Three proposed lower bounds for one electron and charges 3/2 and 1/2 at R = 2.8

In atomic units and in the continuum, h = −∇²/2 − 3/(2r₁) − 1/(2r₂), with the centres fixed 2.8 apart. E is its lowest level.
Test these claims.
(a) Each centre binds the electron by at most its own 1s energy, so E ≥ −9/8 − 1/8.
(b) exp(−3r₁/2 − r₂/2) has the local energy −5/4 − (3/4)·cos θ, with θ the angle at the electron. Where r₁ = r₂ = 2.8, θ = 60°, and the electron is mostly closer, so E ≥ −5/4 − 3/8.
(c) The first atom has at least −9/8, and by Newton's theorem its cloud feels at most (1/2)/2.8 from the other centre, so E ≥ −9/8 − (1/2)/2.8.

Final and intermediate bounds are rounded outwards (lower ones down, upper ones up), with their coefficients and those of P rounded in the safe direction. The gap comes from the printed bounds.

1. A bound that holds. Put ξ = (r₁ + r₂)/2.8, η = (r₂ − r₁)/2.8, x = (1 − η)/2 and ψ = (ξ + c)^σ·e^(βη − pξ)P(x), with σ = 5.6/(2p) − 1. Then hψ/ψ + 2p²/2.8² = (GP/P − f)/(2r₁r₂), where y = 1/(ξ + c),
f = σ[2pc + σ + 1 − 2(p(c² − 1) + cσ)y + (σ − 1)(c² − 1)y²] and GP = x(1 − x)(4(p² − β²)P + 4βP′ − P″) + (1 − 2x)((2β − 2.8)P − P′).
By Barta's inequality, P > 0 and GP ≥ P·max f prove that h is at least −2p²/R², with R the distance between the centres. P comes from the power series, and a polynomial is nonnegative on [0, 1] if its coefficients' running sums are.
At p = 2.28, σ = 5.6/4.56 − 1 ≈ 0.22807, and c = 0.96 gives f ≤ 1.279 − 0.018y + 0.014y² ≤ 1.279 for 0 < y ≤ 1/1.96.
With β = 1.6, P = 1 − 0.88x + 0.78x² + 0.05x³ + 0.52x⁴ has GP − 1.279P = 0.001 + 0.01512x + 0.023612x² + 0.107026x³ + 14.550792x⁴ − 8.767808x⁵ − 5.487872x⁶, with running sums 0.001, 0.01612, 0.039732, 0.146758, 14.69755, 5.929742, 0.44187.
So E ≥ −2·2.28²/2.8² = −3249/2450 ≥ −1.3262.

2. A trial state. Take e^(−2.16ξ)Y with Y = 1 + 1.8η + 2η² + 1.7η³ + 0.8η⁴. The volume element is (ξ² − η²)dξ dη. So for charges Z₁ and Z₂ and a decay rate w in ξ, ⟨h⟩ = 2⟨w²(ξ² − 1) + (1 − η²)Y′²/Y² − R(Z₁ + Z₂)ξ − R(Z₁ − Z₂)η⟩/(R²⟨ξ² − η²⟩), with separate averages over ξ and η. The weight e^(−4.32ξ) on ξ > 1 gives ⟨ξ⟩ = 133/108 and ⟨ξ²⟩ = 9157/5832. Also
Y² = 1 + 3.6η + 7.24η² + 10.6η³ + 11.72η⁴ + 9.68η⁵ + 6.09η⁶ + 2.72η⁷ + 0.64η⁸ and (1 − η²)Y′² = 3.24 + 14.4η + 31.12η² + 37.92η³ + 17.25η⁴ − 19.68η⁵ − 41.37η⁶ − 32.64η⁷ − 10.24η⁸.
The weight Y² has mean 30143/4500 on |η| < 1, and gives ⟨η⟩ ≈ 0.747200, ⟨η²⟩ ≈ 0.625588 and ⟨(1 − η²)Y′²/Y²⟩ = 45070/30143. So
⟨h⟩ ≈ 2(2.16²·0.57013 + 1.49521 − 5.6·1.23148 − 2.8·0.747200)/(2.8²(1.57013 − 0.625588)), and ⟨h⟩ ≤ −1.3053.

3. The claims.
(a) comes to −1.25, and is false: the trial state lies at least 0.0553 below it. Each 1s energy uses the whole kinetic energy, and h has it only once.
(b) comes to −1.625. That's true, as E ≥ −1.3262, but the argument fails. Barta's bound needs the least local energy anywhere, however unlikely the place. On the axis beyond either centre θ = 0, which gives −2.
(c) comes to −1.3036 (rounded down), and is false: the trial state lies at least 0.0017 below it. Newton's theorem needs a spherical cloud, and the electron can move towards the other centre.

Result: −1.3262 ≤ E ≤ −1.3053. The gap is 1.6% of the trial state's total binding, 1.3053.